A lower bound from overlapping impurity models for an open chain of 10 sites in the Hubbard model

The 10 sites have one orbital each, and the nine bonds are 1–2–…–10. The Hamiltonian is H = −t Σ hᵢⱼ + Σ εᵢnᵢ + U Σ nᵢ↑nᵢ↓, where hᵢⱼ = Σσ (c†ᵢσ cⱼσ + h.c.) hops along a bond. Here t = 1 and U = 4, so energies are in units of t. The site energy εᵢ is 1 on sites 4 and 7, and 0 elsewhere.

We bound E₀, the lowest energy of this finite lattice model with 10 electrons, by writing H as small impurity models plus free electrons.

Bounds are rounded outwards (lower ones down, upper ones up). Gaps and their percentages come from the printed numbers.

The one-electron levels are −1.696, −1.556, −1.277, −0.506, −0.200, 0.410, 1.130, 1.334, 2.043 and 2.318, so 10 free electrons close a shell below a gap of 0.610. The best determinant found, which breaks spin symmetry with |n↑ − n↓| up to 0.88, gives −2.325 and a Lanczos vector of spin 0 over 63,504 determinants gives E₀ ≤ −3.466. The difference, 1.141, serves as the correlation energy.

Let P be the spin-summed density matrix of free electrons at a temperature τ. For τ = 2, the best of seven tried for single sites, the chemical potential is 0.20 and the occupations, each rounded from its full value, are 1.44, 1.41, 1.35, 1.17, 1.10, 0.95, 0.77, 0.72, 0.57 and 0.51. In P, site i is tied to just one other orbital, its bath fᵢ ∝ Σ Pᵢⱼcⱼ over j ≠ i. Since 4n↑n↓ = 2(n − 1)² + 2(n − 1), we take from H, for each site, the two-orbital piece 2(nᵢ − 1)² − vΣσ(c†ᵢσfᵢσ + h.c.) + a(nᵢ − 1) + b(Σσ f†ᵢσfᵢσ − 1), with fᵢ normalized. What remains has no interaction, and the lowest energies of all the parts add up to a lower bound, although the fᵢ overlap. A piece's lowest energy is taken over all electron numbers. Below, fᵢ is row i of 100P, rounded and without its smallest entries, for the first of the equivalent sites; v, a and b are tuned; and the slack is the piece's mean in the symmetry-averaged trial state less its bound.

sites | fᵢ ∝ | v | a | b | energy ≥ | slack
1, 10 | 24c₂ | 0.46 | −0.31 | −0.25 | −0.3591 | 0.055
2, 9 | 24c₁ + 23c₃ | 0.75 | −0.06 | 0 | −0.8031 | 0.121
3, 8 | 23c₂ + 23c₄ | 0.68 | −0.31 | 0 | −0.6955 | 0.163
4, 7 | 23c₃ + 23c₅ | 0.74 | 0.69 | 0 | −0.8247 | 0.162
5, 6 | 24c₆ + 23c₄ | 0.69 | −0.31 | 0 | −0.7117 | 0.156

The 10 pieces add up to at least −6.7882. H's one-body matrix less theirs has eigenvalues e = 0.3056, 0.3059, 0.3066, 0.3085 (twice), 0.3115 (twice), 0.3134, 0.3141 and 0.3144, and the remainder is Σ e(n − 1) over those orbitals, plus Σεᵢ + (U/2)(10 − 10) = 2. With 10 electrons Σ e(n − 1) is at least −0.030, so E₀ ≥ 2 − 0.03 − 6.7882 = −4.8182. The 10 pieces' slacks add up to 1.314, which is 97% of the 1.3522 between this and the upper bound. The pieces take so much hopping that the gap at the Fermi level shrinks from 0.610 to almost nothing in the remainder.

With P unrounded, τ sets how far the baths reach. A piece can also be a bond with its baths (orthogonalized to it and each other), any one-body terms and tuned shares of U. Each bound is found and verified in about 0.1 s for sites and 0.5 s for bonds, and gaps are shares of the correlation energy.

τ | neighbours' share of Σ Pᵢⱼ², i ≠ j | E₀ ≥ from 10 sites | gap | E₀ ≥ from 9 bonds | gap
0.1 | 85% | −6.144 | 235% | −4.471 | 88%
0.2 | 90% | −5.712 | 197% | −4.373 | 79%
0.3 | 94% | −5.360 | 166% | −4.257 | 69%
0.5 | 97% | −5.000 | 134% | −4.002 | 47%
0.7 | 99% | −4.867 | 123% | −3.828 | 32%
1 | 99.6% | −4.806 | 117% | −3.758 | 26%
2 | >99.9% | −4.783 | 115% | −3.873 | 36%

At τ = 1, the 8 connected triples with their baths (up to six orbitals, 10 s) give E₀ ≥ −3.584, a gap of 10%. Without baths, the bounds and gaps are −10.054 (577%) for sites, −7.300 (336%) for bonds, −4.323 (75%) for triples and −3.892 (37%) for connected sets of four. At best, −3.584 ≤ E₀ ≤ −3.466. At other U, the best of those temperatures give:

U | best determinant | E₀ ≤ | τ | E₀ ≥ from sites | gap | τ | E₀ ≥ from bonds | gap
0.5 | −9.1684 | −9.2162 | 0.1 | −9.3321 | 242% | 0.1 | −9.2420 | 54%
1 | −7.877 | −8.072 | 0.2 | −8.443 | 190% | 0.1 | −8.159 | 45%
2 | −5.399 | −6.119 | 0.5 | −7.022 | 125% | 0.7 | −6.346 | 32%
8 | −0.232 | −1.092 | 2 | −2.207 | 130% | 2 | −1.297 | 24%